CH₃ torsion in 2-methyl-1,3,4-oxadiazole: the A–E splitting

The CH₃ group of 2-methyl-1,3,4-oxadiazole (SMILES Cc1nnco1) turns about its C–C bond. In cm⁻¹, on 2π-periodic functions,

H = −5.58 d²/dφ² + V, V = 340(1 − cos 3φ)/2 − 7(1 − cos 6φ)/2.

V was fitted to MP2/def2-TZVP energies along a relaxed scan, and F = 5.58 comes from the reduced moment of inertia; the rounded numbers define H.

H mixes the waves exp(imφ) only within a class of m modulo 3. Let E_A and E_E be the lowest levels for m ≡ 0 and m ≡ 1, and bound δ = E_E − E_A. All claims are about this model, not about experiment.

Bounds, including derived ones, are rounded outwards (lower ones down, upper ones up). Widths, ratios and the difference of two Ritz values come from the printed numbers.

With c = cos 3φ, V = 163 − 170c + 7c² ≥ 0. The positive function exp(bc) has local energy Hψ/ψ = V + 50.22(bc − b²(1 − c²)). At b = 1.13 that is 98.87408 − 113.2514c + 71.12592c², least at c = 0.796, so by Barta's inequality both levels are at least 53.79.

In plane waves the diagonal is 5.58m² + 166.5, and m is coupled to m ± 3 by −85 and to m ± 6 by 1.75. For E_E keep the 3 waves m = −2, 1, 4, whose diagonal entries are 188.82, 172.08, 255.78. The lowest eigenvector of this block is about (0.549, 0.761, 0.347), and gives E_E ≤ 72.1.

Since V ≥ 0 and E_E ≤ 72.1, on the omitted waves H − E_E is at least the diagonal matrix 5.58m² − 72.1, which is 67.4 at m = −5, 201.32 at m = 7, 285.02 at m = −8 and 485.9 at m = 10, and larger beyond. Eliminating them (a Schur complement) therefore takes at most Σₘ H_am H_mb/(5.58m² − 72.1) from the block, as a matrix in a and b. The corners lose 85²/67.4 + 1.75²/285.02 = 107.21 at m = −2 and 85²/201.32 + 1.75²/485.9 = 35.894 at m = 4; the off-diagonal entries beside them lose −2.21 and −0.739, and the diagonal loses 0.0606 at m = 1. With 22.3 subtracted from its diagonal, the lowered block has the positive pivots 59.31, 34.15, 1.5. So E_E ≥ 22.3.

Keeping more waves of least |m| in each class gives:

waves | E_A | E_E | δ | width/final δ | time
1 | ≤ 166.5 | ≤ 172.1 | no bound | – | 1 ms
3 | [46.3, 69.6] | [22.3, 72.1] | [−48, 26] | 2500 | 8 ms
5 | [59.82, 60.35] | [59.6, 60.7] | [−0.8, 0.9] | 58 | 20 ms
7 | [59.9850, 59.9899] | [60.012, 60.026] | [0.022, 0.041] | 0.64 | 30 ms
9 | [59.985966, 59.985982] | [60.015511, 60.015570] | [0.029529, 0.029604] | 0.0025 | 50 ms
11 | [59.98596865, 59.98596867] | [60.01551940, 60.01551948] | [0.02955073, 0.02955083] | 3.4×10⁻⁶ | 70 ms

With 1 wave the omitted floor, 50.22 at |m| = 3, is not above the rounded upper bound 166.5, so E_A has no Schur bound. Barta's bound misses E_A by 6.2, or 210 times δ, and the Schur bound overtakes it with 5 waves. The two levels' brackets separate with 7 waves. The difference of two Ritz values is no bound: with 5 waves it is 0.35. For 2-methyl-1,3,4-oxadiazole the splitting is 885.90 to 885.92 MHz, 0.00530 of the free rotor's value 5.58 cm⁻¹.

Changing one thing at a time:

change | waves | E_A | δ | lower end/0.02955073
CD₃ (F = 2.96) | 13 | [44.258, 44.259] | [0.0005603, 0.0005605] | 0.0190
CT₃ (F = 2.09) | 15 | [37.380, 37.381] | [3.557×10⁻⁵, 3.558×10⁻⁵] | 0.00120
cos 6φ term dropped | 11 | [61.999, 62.000] | [0.0277356, 0.0277363] | 0.939
coefficient 340 lowered to 290 | 11 | [54.840, 54.841] | [0.05759, 0.05760] | 1.95
coefficient 340 raised to 390 | 11 | [64.744, 64.745] | [0.01574, 0.01575] | 0.533

Without the term in cos 6φ H is Mathieu's operator with q = 340/50.22 ≈ 6.77021. The deep-well formula 301.32·√(2/π)·q^(3/4)·exp(−4√q) gives 0.03047, which is 1.10 times the certified 0.0277356.

Gaps and ratios use the printed bounds unless stated. Intermediate decimals and uncertified values are each rounded from full precision. The final splitting is the row with 11 waves.